A ladder of bounds on the lowest ¹Σ⁺, ³Σ⁺ and ³Π levels of LiHe₂H⁶⁺ (line, R = 1.25 bohr)

Two electrons move in the continuum around fixed nuclei: He(1), Li, H and He(2) lie on a line in that order, with spacing R, where R = 1.25. In atomic units Ĥ = h₁ + h₂ + 1/r₁₂, with h = −∇²/2 − 2/r_He(1) − 3/r_Li − 1/r_H − 2/r_He(2). Energies omit the nuclear repulsion, 2/1.25 + 3/1.25 + 6/1.25 + 2/2.5 + 6/2.5 + 4/3.75 ≈ 13.067. The point group is C∞v, of whose rotations about the z axis only multiples of 45° are used to sort the states. In each of the sectors ¹Σ⁺ (totally symmetric), ³Σ⁺ and ³Π (transforming like x), the levels are E₀ ≤ E₁ ≤ …, with each multiplet counted once. Enclose E₀.

Bounds are rounded outwards (lower ones and ρ down, upper ones up). Percentage gaps come from the printed numbers.

The simplest bound unites the centres. With the hydrogen-like g_A = −∇²/2 − 8/r_A, h = (1/4)g_He(1) + (3/8)g_Li + (1/8)g_H + (1/4)g_He(2), so dropping the repulsion and filling each g's shells gives at least −64 for singlets (1s²) and −40 for triplets (1s 2s). The states of h below −1.55 are counted by the eigenvalues above 1 of its Birman–Schwinger kernel. Expanding that in 2024 Sturmians, with a bound on the rest, shows that eigenvalue number 27 is at most 0.974, so there are only 26: 10×σ + 5×π + 2×δ + φ. Gaussian orbitals |i⟩ approximate those, and 2×π + 3×σ more allow for correlation. Bounds on their residuals prove h ≥ Σ eᵢ|i⟩⟨i| − 1.55(1 − P), where P projects on all 33. These are the main ones used below, with their radius about the centre of charge, their mean inverse distance from each kind of centre (which shows where they sit) and their e:

orbital | √⟨r²⟩ | ⟨1/r_He(1)⟩ | ⟨1/r_Li⟩ | ⟨1/r_H⟩ | ⟨1/r_He(2)⟩ | e
1σ | 0.774 | 0.85 | 2.96 | 0.79 | 0.40 | −7.734
2σ | 1.63 | 1.74 | 0.92 | 0.71 | 0.45 | −5.160
3σ | 1.80 | 0.67 | 0.68 | 1.03 | 1.40 | −4.779
4σ | 1.72 | 0.49 | 0.86 | 1.10 | 1.24 | −3.814
1π | 1.4 | 0.66 | 0.95 | 0.65 | 0.39 | −3.714
5σ | 1.9 | 0.68 | 0.73 | 0.64 | 0.38 | −2.930
2π | 2.0 | 0.52 | 0.57 | 0.66 | 0.55 | −2.828
3π | 2.5 | 0.52 | 0.56 | 0.48 | 0.44 | −2.269
4π | 2.7 | 0.41 | 0.46 | 0.43 | 0.40 | −1.997

¹Σ⁺ has 13·14/2 (σ⊗σ) + 7·8/2 (π⊗π) + 2·3/2 (δ⊗δ) + 1·2/2 (φ⊗φ) = 123 configurations. ³Σ⁺ has 13·12/2 (σ⊗σ) + 7·6/2 (π⊗π) + 2·1/2 (δ⊗δ) = 100 configurations. ³Π has 13·7 (σ⊗π) + 7·2 (π⊗δ) + 2·1 (δ⊗φ) = 107 configurations. Without repulsion a configuration has its bare energy, the sum of its e. A state with an electron outside P is only known to lie above −7.734 − 1.55 = −9.284, a ceiling on every bound from these orbitals. Bazley's projection restores part of the repulsion: by Cauchy–Schwarz, 1/r₁₂ is at least the operator that is (Q r₁₂ Q)⁻¹ on a set Q of configurations and 0 elsewhere, so that replacement lowers every level.

Alone in Q, a configuration is lifted by 1/⟨r₁₂⟩, which is less than its true ⟨1/r₁₂⟩, while the others stay at their bare energies. The lowest few are:

sector | configuration | bare | ⟨r₁₂⟩ | bare + 1/⟨r₁₂⟩ | ⟨1/r₁₂⟩
¹Σ⁺ | (1σ)² | −7.734 − 7.734 = −15.468 | 0.7438 | −14.12 | 1.84
¹Σ⁺ | 1σ 2σ | −7.734 − 5.160 = −12.894 | 1.317 | −12.13 | 0.983
¹Σ⁺ | 1σ 3σ | −7.734 − 4.779 = −12.513 | 2.043 | −12.02 | 0.656
¹Σ⁺ | 1σ 4σ | −7.734 − 3.814 = −11.548 | 1.889 | −11.02 | 0.811
³Σ⁺ | 1σ 2σ | −7.734 − 5.160 = −12.894 | 1.483 | −12.22 | 0.780
³Σ⁺ | 1σ 3σ | −7.734 − 4.779 = −12.513 | 2.068 | −12.03 | 0.558
³Σ⁺ | 1σ 4σ | −7.734 − 3.814 = −11.548 | 1.940 | −11.03 | 0.648
³Σ⁺ | 1σ 5σ | −7.734 − 2.930 = −10.664 | 1.806 | −10.11 | 0.648
³Π | 1σ 1π | −7.734 − 3.714 = −11.448 | 1.437 | −10.75 | 0.823
³Π | 1σ 2π | −7.734 − 2.828 = −10.562 | 2.080 | −10.08 | 0.558
³Π | 1σ 3π | −7.734 − 2.269 = −10.003 | 2.407 | −9.59 | 0.522
³Π | 1σ 4π | −7.734 − 1.997 = −9.731 | 2.674 | −9.36 | 0.443

With Q made of all configurations of the lowest orbitals (26 s in all), each sector's first two levels are bounded as follows:

orbitals | size of Q in ¹Σ⁺ | E₀ ≥ | E₁ ≥ | size of Q in ³Σ⁺ | E₀ ≥ | E₁ ≥ | size of Q in ³Π | E₀ ≥ | E₁ ≥
1 | 1 | −14.124 | −12.894 | 0 | −12.894 | −12.513 | 0 | −11.448 | −10.562
2 | 3 | −14.112 | −12.513 | 1 | −12.513 | −12.220 | 0 | −11.448 | −10.562
3 | 6 | −14.089 | −12.163 | 3 | −12.226 | −11.998 | 0 | −11.448 | −10.562
4 | 10 | −14.056 | −12.147 | 6 | −12.211 | −11.985 | 0 | −11.448 | −10.562
7 | 16 | −14.041 | −12.142 | 10 | −12.210 | −11.984 | 5 | −10.743 | −10.562
12 | 25 | −14.037 | −12.130 | 16 | −12.200 | −11.976 | 14 | −10.738 | −10.073
18 | 47 | −14.018 | −12.129 | 34 | −12.197 | −11.971 | 36 | −10.715 | −10.067
26 | 74 | −14.016 | −12.127 | 56 | −12.196 | −11.969 | 62 | −10.713 | −10.054
29 | 91 | −13.997 | −12.119 | 71 | −12.189 | −11.963 | 80 | −10.703 | −10.051
33 | 123 | −13.920 | −12.117 | 100 | −12.186 | −11.960 | 107 | −10.688 | −10.043

For a normalized ψ of K symmetrized correlated Gaussians, λ = ⟨Ĥ⟩ is an upper bound and r = (Ĥ − λ)ψ is the residual. If λ < ρ ≤ E₁, then (Ĥ − E₀)(Ĥ − ρ) ≥ 0, which gives Temple's E₀ ≥ λ − ‖r‖²/(ρ − λ). Even with half its kinetic energy, h is certified to stay above −14.2. So with T the electrons' kinetic energy and any s > 0, Ĥ + c ≥ (T + s)/2 for c = 28.4 + s/2. Dividing the product by Ĥ + c discounts the residual's short wavelengths, and gives the weighted bound E₀ ≥ λ − μ(ρ + c)/(ρ − λ) for a certified μ ≥ 2⟨r|(T + s)⁻¹|r⟩. Both norms are rounded up far enough to cover the rounding of λ.

¹Σ⁺ has ρ = −12.117, s = 5 and c = 30.9:

K | λ | ‖r‖² | μ | Temple's bound | weighted bound | seconds
4 | −13.654 | 25.6 | 0.203 | −30.4 | −16.135 | 0.1
8 | −13.734 | 18.7 | 0.0852 | −25.3 | −14.724 | 0.2
16 | −13.767 | 11.8 | 0.0219 | −20.92 | −14.017 | 0.5
32 | −13.7758 | 5.64 | 0.00439 | −17.18 | −13.8256 | 1.2
64 | −13.77744 | 2.00 | 0.000673 | −14.99 | −13.78506 | 3.1
128 | −13.777691 | 0.734 | 6.16×10⁻⁵ | −14.220 | −13.778388 | 9.5
256 | −13.7777123 | 0.381 | 6.23×10⁻⁶ | −14.008 | −13.7777828 | 35

In the last row ρ − λ = 1.6607123, so the weighted bound subtracts 6.23×10⁻⁶·18.783/1.6607123 ≤ 0.0000705.

³Σ⁺ has ρ = −11.96, s = 5 and c = 30.9:

K | λ | ‖r‖² | μ | Temple's bound | weighted bound | seconds
4 | −11.872 | 20.5 | 0.252 | no bound | no bound | 0.1
8 | −11.994 | 18.4 | 0.151 | −553.2 | −96.110 | 0.2
16 | −12.111 | 15.7 | 0.105 | −116.1 | −25.282 | 0.5
32 | −12.154 | 8.72 | 0.0217 | −57.2 | −14.273 | 1.1
64 | −12.162 | 4.12 | 0.00364 | −32.6 | −12.504 | 2.7
128 | −12.1638 | 1.61 | 0.000373 | −20.07 | −12.1985 | 8.8
256 | −12.16402 | 0.633 | 3.67×10⁻⁵ | −15.27 | −12.16743 | 33

In the last row ρ − λ = 0.20402, so the weighted bound subtracts 3.67×10⁻⁵·18.94/0.20402 ≤ 0.00341.

³Π has ρ = −10.043, s = 10 and c = 33.4 (its Gaussians also reach ³Φ, which Bazley's bound puts above −9.284):

K | λ | ‖r‖² | μ | Temple's bound | weighted bound | seconds
4 | −10.549 | 15.8 | 0.110 | −41.8 | −15.627 | 0.1
8 | −10.622 | 10.6 | 0.0539 | −29.0 | −12.797 | 0.4
16 | −10.654 | 7.52 | 0.0159 | −23.0 | −11.262 | 0.8
32 | −10.662 | 3.82 | 0.00399 | −16.84 | −10.813 | 1.9
64 | −10.6641 | 2.10 | 0.000808 | −14.05 | −10.6945 | 5.2
128 | −10.66446 | 0.756 | 0.000159 | −11.89 | −10.67044 | 16
256 | −10.66452 | 0.404 | 3.61×10⁻⁵ | −11.315 | −10.66588 | 60

In the last row ρ − λ = 0.62152, so the weighted bound subtracts 3.61×10⁻⁵·23.357/0.62152 ≤ 0.00136.

Here are the lower bounds together. In brackets is each one's gap to the best upper bound, relative to the ionization energy (the ion's ground energy, from a separate trial function, less this level's upper bound: −7.728 + 13.777 = 6.049 for ¹Σ⁺, −7.728 + 12.164 = 4.436 for ³Σ⁺, −7.728 + 10.664 = 2.936 for ³Π).

method | ¹Σ⁺ | ³Σ⁺ | ³Π
united centres | −64 (830%) | −40 (628%) | −40 (999%)
bare | −15.468 (28%) | −12.894 (16%) | −11.448 (27%)
Bazley, one configuration | −14.124 (5.7%) | −12.513 (7.9%) | −10.753 (3.0%)
Bazley, 33 orbitals | −13.920 (2.4%) | −12.186 (0.50%) | −10.688 (0.80%)
Temple | −14.008 (3.8%) | −15.27 (70%) | −11.315 (22%)
weighted | −13.7777828 (0.0012%) | −12.16743 (0.077%) | −10.66588 (0.046%)
E₀ ∈ | [−13.7777828, −13.7777123] | [−12.16743, −12.16402] | [−10.66588, −10.66452]

³Σ⁺ − ¹Σ⁺ is in [1.6102823, 1.6137628], and the first row whose bound on ³Σ⁺ proves that order is "bare". ³Π − ¹Σ⁺ is in [3.1118323, 3.1132628], and the first row whose bound on ³Π proves that order is "bare". Adding at least 13.066 for the centres puts ¹Σ⁺ above −0.712, at least 6.510 above separated ground-state Li⁺ + He²⁺ + He²⁺ + H⁺ (at most −(3 − 5/16)² ≤ −7.222, by a screened 1s² trial function). Adding at least 13.066 for the centres puts ³Σ⁺ above 0.898, at least 7.398 above separated ground-state Li²⁺ + He⁺ + He²⁺ + H⁺ (−9/2 − 2 = −6.5). The lowest triplet is ³Σ⁺, as the same methods give ³Π ≥ −10.66588, ³Δ ≥ −9.593 and at least −9.284 in every other sector. The last trial functions have these means, which are not bounds (Σ runs over the electrons, and equivalent centres are averaged):

state | kinetic energy | r₁₂ | 1/r₁₂ | Σ1/r_He(1) | Σ1/r_Li | Σ1/r_H | Σ1/r_He(2)
¹Σ⁺ | 7.198 | 0.892 | 1.516 | 1.793 | 5.246 | 1.581 | 0.793
³Σ⁺ | 6.434 | 1.85 | 0.636 | 1.953 | 3.621 | 1.730 | 1.368
³Π | 5.770 | 1.62 | 0.730 | 1.462 | 3.736 | 1.432 | 0.801